Is there a complete gap above band 1 of a hexagonal lattice with space group P6̄m2?

An atom in the infinite continuum has H = −∇² + V with

V = −0.3 cos z + 0.2 [sin x − sin y − sin(x − y)] cos z.

The coordinates are the phases bᵢ·r of the cell's reciprocal basis, so ∇² = ∂x² + ∂x∂y + ∂y² + 0.25∂z², with energies in units of ħ²b₁²/2m. Reciprocal vectors G = (h, j, l) have integer entries, and |G|² = h² + hj + j² + 0.25l². Bound Δ = min E₂(k) − max E₁(k), over the whole Brillouin zone of the primitive cell.

Bounds are rounded outwards (lower ones down, upper ones up), and squared distances are rounded up. Percentages and bounds on Δ come from the printed numbers, unless marked “before rounding” or “by slope”.

Term by term V ≥ −(0.3×1 + 0.2×3) = −0.9, and subdividing the cell proves V ≥ v = −0.82. Treated as separate oscillators (uncertified), the wells give Δ ≈ 0.45.

well at (in units of π) | per primitive cell | V | curvatures κ | quanta √(2κ) | lowest level
(4/3, 2/3, 0) | 1 | −0.820 | 0.205, 0.260, 0.260 | 0.640, 0.721, 0.721 | 0.221
(2/3, 4/3, 1) | 1 | −0.220 | 0.0549, 0.260, 0.260 | 0.331, 0.721, 0.721 | 0.667

Symmetry and time reversal leave 1/24 of the zone, a polyhedron with corners Γ = (0, 0, 0), A = (0, 0, 1/2), M = (1/2, 0, 0), L = (1/2, 0, 1/2), K = (1/3, 1/3, 0) and H = (1/3, 1/3, 1/2), where |k|² ≤ 19/48. Plane waves up to a cutoff give upper bounds. On the rest H(k) ≥ d(G) = (|G| − |k|max)² − 0.82. If every d exceeds 0.4, subtracting Σ V|G⟩⟨G|V/(d − 0.4) over them (Schur) gives a lower matrix, whose levels below 0.4 are lower bounds at every k. Where a coarse search puts the edges, the two matrices give:

G² up to | waves | least d | E₁ at H | E₂ at A
2 | 35 | (√2.25 − 0.629)² − 0.82 ≈ −0.1 | ≤ 0.0758, no lower bound | ≤ 0.1420, no lower bound
3.25 | 67 | (√4 − 0.629)² − 0.82 ≈ 1.1 | [0.0571, 0.0684] | [0.13982, 0.14010]
5.25 | 135 | (√6.25 − 0.629)² − 0.82 ≈ 2.7 | [0.06453, 0.06466] | [0.1400270, 0.1400331]

With 135 waves, the symmetry points and corners show that Δ ≤ 0.1401 − 0.0645 = 0.0756:

k | levels for V = 0 | E₁ | E₂
Γ | 0, 1/4 (×2) | [−0.1597, −0.1596] | [0.2107, 0.2108]
A | 1/16 (×2) | [−0.1552, −0.1551] | [0.1400, 0.1401]
M | 1/4 (×2) | [0.0212, 0.0213] | [0.1591, 0.1592]
L | 5/16 (×4) | [0.0233, 0.0235] | [0.1689, 0.1690]
K | 1/3 (×3) | [0.0631, 0.0632] | [0.2012, 0.2013]
H | 19/48 (×6) | [0.0645, 0.0647] | [0.2063, 0.2065]

In between, use that H(k) − |k|² is affine in k. Cut the domain into eight cells and freeze the lowest state of each centre. Its energy is at least E₁ and convex in k, so the corners prove E₁ ≤ 0.1313:

corners (worst 6 cells) | top Ritz value there
(1/6, 1/6, 1/4), (1/6, 1/6, 1/2), L, H | −0.0617, −0.0685, 0.0631, 0.1313
(1/6, 1/6, 0), M, K, (1/6, 1/6, 1/4) | −0.0732, 0.0601, 0.1290, −0.0644
(1/6, 1/6, 1/4), M, K, H | −0.0320, 0.0563, 0.1084, 0.1277
(1/6, 1/6, 1/4), M, L, H | −0.0362, 0.0639, 0.0523, 0.1222
Γ, M, L, (1/6, 1/6, 1/4) | −0.1353, 0.0754, 0.0967, −0.0777
Γ, A, L, (1/6, 1/6, 1/4) | −0.1330, −0.1422, 0.0932, −0.0780

For E₂, cut the domain afresh, and in each cell add to the lower matrix a large multiple of the projector on the centre's lowest state. That has rank one, so the least eigenvalue μ is still at most E₂. For any point c, μ − |k − c|² is concave in k, so its least value at the corners bounds the whole cell. With rounded entries this gives E₂ ≥ 0.0706:

corners (worst 6 cells) | μ there | c | squared distance to c | least difference
Γ, M, L, H | 0.1974, 0.1250, 0.1328, 0.1593 | (0.27, 0.11, 0.22) | 0.1268, 0.0518, 0.0593, 0.0877 | 0.0706
Γ, M, K, H | 0.2074, 0.1251, 0.1591, 0.1629 | (0.27, 0.12, 0.19) | 0.1288, 0.0488, 0.0721, 0.0871 | 0.0758
(1/4, 0, 1/4), (1/4, 0, 1/2), L, (1/6, 1/6, 1/4) | 0.2227, 0.1974, 0.1228, 0.2430 | L | 0.0782, 0.0625, 0, 0.0990 | 0.1228
(1/6, 1/6, 1/4), (1/4, 0, 1/2), L, (1/6, 1/6, 1/2) | 0.2377, 0.2003, 0.1231, 0.2207 | L | 0.0990, 0.0625, 0, 0.0834 | 0.1231
Γ, A, (1/4, 0, 1/4), (1/6, 1/6, 1/4) | 0.1974, 0.1247, 0.2269, 0.2469 | A | 0.0625, 0, 0.0782, 0.0990 | 0.1247
(1/6, 1/6, 1/4), (1/6, 1/6, 1/2), L, H | 0.2367, 0.2208, 0.1340, 0.1645 | (0.45, 0.11, 0.5) | 0.0831, 0.0675, 0.0091, 0.0375 | 0.1249

Conversely, E₁ ≥ 0.06453 at H and E₂ ≤ 0.1400331 at A, so Δ ≤ 0.0755031. The slack is the distance to that, as a share of its size. Now bisect the worst cell repeatedly, each half keeping its parent's bound if that is better. Here the corner values and distances aren't rounded. For comparison, the last column uses only that √(E + 0.82) has slope at most 1 in k, with at least as many cells.

cells | max E₁ ≤ | min E₂ ≥ | Δ ≥ | slack | time | Δ ≥, by slope
3 + 3 | 0.1664 | 0.0533 | −0.1131 | 250% | 0.1 s | −1.3035
8 + 8 | 0.1313 | 0.0718 | −0.0595 | 179% | 0.5 s | −0.8992
40 + 40 | 0.0999 | 0.1308 | 0.0309 | 59% | 1.9 s | −0.4396
200 + 200 | 0.0674 | 0.1400 | 0.0726 | 3.8% | 9.4 s | −0.1635
800 + 200 | 0.06466 | 0.14002 | 0.07536 | 0.19% | 17 s | −0.0401

So 0.07536 ≤ Δ ≤ 0.0755031, and the gap is complete. Before rounding, the cutoff's uncertainty in the two levels behind the upper bound makes up nearly all of this interval. Discarding the cells whose bounds rule them out puts the minimum within 0.005 of A, up to symmetry. The oscillator estimate is about 6.0 times the gap.

The same proof at other depths gives:

V scaled by | max E₁ | min E₂ | Δ
0.25 | [0.3291, 0.3299] | [0.0955, 0.0956] | [−0.2344, −0.2335]
0.5 | [0.2492, 0.2530] | [0.1196, 0.1197] | [−0.1334, −0.1295]
0.75 | [0.1612, 0.1636] | [0.1345, 0.1346] | [−0.0291, −0.0266]
1 | [0.06453, 0.06466] | [0.14002, 0.1400331] | [0.07536, 0.0755031]

The gap opens between 0.75 and 1 times this depth.